Sums of squares for the Kitaev chain in a field

Each cell n ∈ ℤ has two spins ½, with Pauli matrices (Xₙ, Yₙ, Zₙ) and (X′ₙ, Y′ₙ, Z′ₙ), and

H = Σₙ [−XₙX′ₙ − Y′ₙYₙ₊₁ − Zₙ − Z′ₙ].

Bound the ground-state energy per cell, e, by writing H as a constant plus squares.

Bounds are rounded outwards (lower ones down, upper ones up). Gaps come from the printed numbers.

Term by term, e ≥ −4. Anticommuting terms do better: (−X₁X′₁ − Y′₁Y₂ − Z′₁)² = 3, which leaves −Z₁, so e ≥ −1 − √3 ≥ −2.733.

A square A†A has a nonnegative mean, and a Pauli string's lies in [−1, 1]. Write ≃ for equality once summed over translates.
A = 5 − 5Z₂ − 2Y′₁Y₂ has A†A = 54 − 50Z₂ − 20Y′₁Y₂ ≃ 54 − 50Z₁ − 20Y′₁Y₂.
B = 8 − 5Z′₁ − 5X₁X′₁ − 3Y′₁Y₂ has B†B = 123 − 80Z′₁ − 80X₁X′₁ − 48Y′₁Y₂.
The summand of H is then ≃ 0.02 A†A + 0.0125 B†B − 2.6175, so e ≥ −2.6175.

A better choice:
C = 5 − 4Z₂ − 2Y′₁Y₂ − 2X₂X′₂ has C†C = 49 − 40Z₂ − 20Y′₁Y₂ − 20X₂X′₂ ≃ 49 − 40Z₁ − 20X₁X′₁ − 20Y′₁Y₂.
D = 5 − 4Z′₁ − 2X₁X′₁ − 2Y′₁Y₂ has D†D = 49 − 40Z′₁ − 20X₁X′₁ − 20Y′₁Y₂.
The summand of H is then ≃ 0.025 C†C + 0.025 D†D − 2.45, so e ≥ −2.45.

Matrix-product states of bond dimension χ give e ≤ −2.43125 (χ = 2), −2.432012 (χ = 4) and −2.432013 (χ = 8 to 32). From its unrounded means, the best has ⟨C†C⟩ = 0.36 and ⟨D†D⟩ = 0.36. With their weights these contribute 0.0090 + 0.0090 = 0.0180, which up to rounding is its excess over −2.45. The best product state found has −2.000000, which puts the correlation energy at about 0.432013. Gaps to −2.432013 below are fractions of that.

A semidefinite program finds the best squares built from all strings, of limited length, in a window of sites (ordered 1, 1′, 2, …), with leftover terms of H bounded by their size:

most factors | most sites spanned | window | strings | e ≥ | gap | time
1 | 1 | 4 | 13 | −2.50001 | 16% | 0.01 s
1 | 1 | 12 | 37 | −2.476 | 10% | 0.02 s
2 | 2 | 4 | 40 | −2.450 | 4.2% | 0.02 s
2 | 2 | 10 | 112 | −2.43229 | 0.064% | 0.2 s
2 | 3 | 6 | 100 | −2.4336 | 0.37% | 0.1 s
3 | 3 | 4 | 112 | −2.450 | 4.2% | 0.06 s
3 | 3 | 6 | 208 | −2.4336 | 0.37% | 0.6 s
2 | 3 | 10 | 184 | −2.432063 | 0.012% | 1 s
3 | 4 | 6 | 397 | −2.4336 | 0.37% | 3 s

So −2.432063 ≤ e ≤ −2.432013. The lower bound comes from the row (2, 3, 10), by a separate certificate that is not printed. The row (2, 2, 10) falls from −2.43229 to −2.4367 when the squares may not use X′ₙ anywhere, −2.4367 without Xₙ, −2.4367 without Y′ₙ, −2.4367 without Yₙ, −2.43272 without Z′ₙYₙ₊₁, −2.43272 without Y′ₙZₙ₊₁, −2.43272 without ZₙX′ₙ and −2.43272 without XₙZ′ₙ. Other strings, which it uses no more than these, were not tested.

uncertified mean | best row's optimum | trial state
XₙX′ₙ | 0.382 | 0.381
Y′ₙYₙ₊₁ | 0.382 | 0.381
Zₙ | 0.834 | 0.835
Z′ₙ | 0.834 | 0.835